Is there a gap in a qubit chain with the moves 001 ↔ 011, 010 ↔ 110 and 100 ↔ 111?

Each site of an infinite chain has the states |0⟩, |1⟩, and H = Σhᵢ, where hᵢ acts on 3 consecutive sites as P₁ + 3P₂ + 2P₃ + P₄, with orthogonal projectors on
P₁: 2|001⟩ − |011⟩
P₂: 3|010⟩ − 2|110⟩
P₃: |100⟩ + |111⟩
P₄: |101⟩
Bound Δ, the infimum of the positive spectrum over all finite defects and domain walls between zero-energy states.

All bounds are rounded outwards (lower ones down, upper ones up). The percentage width comes from the printed bounds, as does the percentage after “at least”, which is rounded down.

Up to period 3, the repeating pattern on which no term acts is 0.

Upper bounds. H maps a finite defect in such patterns only to other shapes and positions of it, and any positive level among these is at least Δ (z is the Bloch phase per step, tried at ±1). A search of hundreds of defects for low levels gave this example:
- …000 1 000… reaches more than 1000 shapes. Keeping 3, 10, 40, 200, 1000 of them, always adding the narrowest neighbour (widths up to 3, 5, 7, 9, 11), and minimizing ⟨H²⟩/⟨H⟩, which ignores zero modes, gives Δ ≤ 1.97, 1.07, 0.852, 0.819, 0.816, the last at z = −1.

On 4 sites, h₁+h₂ splits the strings on which it acts into connected classes:
0001 0011 0100 0111 1001 1011 1100 1111: [[52,−26,0,0,0,0,0,0], [−26,65,0,−26,0,0,0,0], [0,0,200,65,0,0,−90,0], [0,−26,65,78,0,0,0,0], [0,0,0,0,117,−26,0,65], [0,0,0,0,−26,78,0,0], [0,0,−90,0,0,0,125,65], [0,0,0,0,65,0,65,130]]/65, eigenvalues 0.0922, 0.411, 0.753, 1.10, …
0010 0110: [[187,−116], [−116,73]]/65, characteristic polynomial 65x² − 260x + 3, eigenvalues 0.0116, 3.99
0101 1101: [[40,−18], [−18,25]]/13, eigenvalues 1, 4
1000 1010 1110: [[13,0,13], [0,40,−18], [13,−18,25]]/13, characteristic polynomial 13x³ − 78x² + 104x − 12, eigenvalues 0.127, 1.77, 4.11

On 5 sites, h₁+h₂+h₃ has these classes:
the 19 strings connected to 00001: eigenvalues 0.177, 0.303, 0.481, 0.756, …
the 10 strings connected to 00010: eigenvalues 0.217, 0.513, 0.924, 1.56, …
00101 01101: [[252,−116], [−116,138]]/65, characteristic polynomial 65x² − 390x + 328, eigenvalues 1.01, 4.99

A short certificate, checked exactly, is M = 0.1{h₁,h₂} + 0.3{h₂,h₃} + 0.35{h₃,h₄} + 0.25{h₄,h₅} + 0.25{h₁,h₃} + 0.4{h₂,h₄} + 0.35{h₃,h₅} + 0.3{h₁,h₄} + 0.7{h₂,h₅} + {h₁,h₅} + ΣᵢΣ_P aᵢ(P) g(P) Pᵢ ≥ 0, where h = Σg(P) P:
projector | g | a₁, a₂, a₃, a₄, a₅ | g − Σa
P₁ | 1 | −0.13, 0.15, 0.25, 0.25, 0.11 | 0.37
P₂ | 3 | 0.2, 0.2, 0.9, 0.9, 0.43 | 0.37
P₃ | 2 | 0.2, 0.45, 0.76, 0.4, −0.18 | 0.37
P₄ | 1 | −0.05, 0.35, 0.5, 0.3, −0.47 | 0.37
The anticommutators have total weight 1 at each distance up to 4, as in H², and farther terms commute and have products ≥ 0. So the translates of M add up to at most H² − 0.37H, and Δ ≥ 0.37.

Lower bounds. Let εₘ be the least nonzero level of m consecutive terms with open ends. Terms more than 2 apart commute, so their products are ≥ 0, and ‖h‖ ≤ 3. Squaring the block and adding its translates, as Knabe did, then gives Δ ≥ (mεₘ − 2² × 3)/(m − 2), which no length below makes positive. More flexibly, a semidefinite program makes Σᵢⱼhᵢhⱼ/(m − |i − j|) − γΣhᵢ/m + Y⊗1 − 1⊗Y ≥ 0 on the block, where Y acts on the excited states of m − 1 terms, within each class of strings that they connect. Over all translates Y cancels and only distant products are missing, so H² ≥ γH and Δ ≥ γ.
m | largest matrix | εₘ ≥ | in the class of | unknowns in Y | γ | seconds
3 | 19 | 0.1773 | 00001 | 48 | fails (≈ −0.14) | 0.02
4 | 42 | 0.2785 | 000010 | 248 | 0.482 | 0.05
5 | 85 | 0.3765 | 0000001 | 1134 | 0.659 | 0.5
6 | 170 | 0.3856 | 00000010 | 4558 | 0.756 | 13
7 | 341 | 0.3906 | 000000001 | – | not run | 0.06

What mattered at m = 5. Each version of that inequality is limited by a worst block state (uncertified), whose products at distance 0, 1, … add up to about the best γ, in units of its energy. With Y = 0 it has 46, 13, 36, 2, 3% of its energy on successive terms, whereas Y forces equal shares.
version | % of its energy in the leading parts of h | products by distance | γ
Y = 0 | P₃: 78, P₂: 12, P₄: 9, P₁: 1 | 2.018, −0.951, −1.446, 0.120, 0.074 | none
no products beyond distance 2 | P₁: 40, P₃: 37, P₄: 13, P₂: 10 | 1.578, −0.864, −0.560 | 0.154
full | P₃: 41, P₁: 40, P₂: 10, P₄: 9 | 1.608, −0.862, −0.510, 0.328, 0.096 | 0.659

So 0.756 ≤ Δ ≤ 0.816, a width of 7.4% of the upper bound. The level ε₇ ≤ 0.3907, with 40, 15, 35, 3, 6, <1, 1% of its energy on successive terms, lies at least 48% below Δ: the ends put it inside the bulk gap.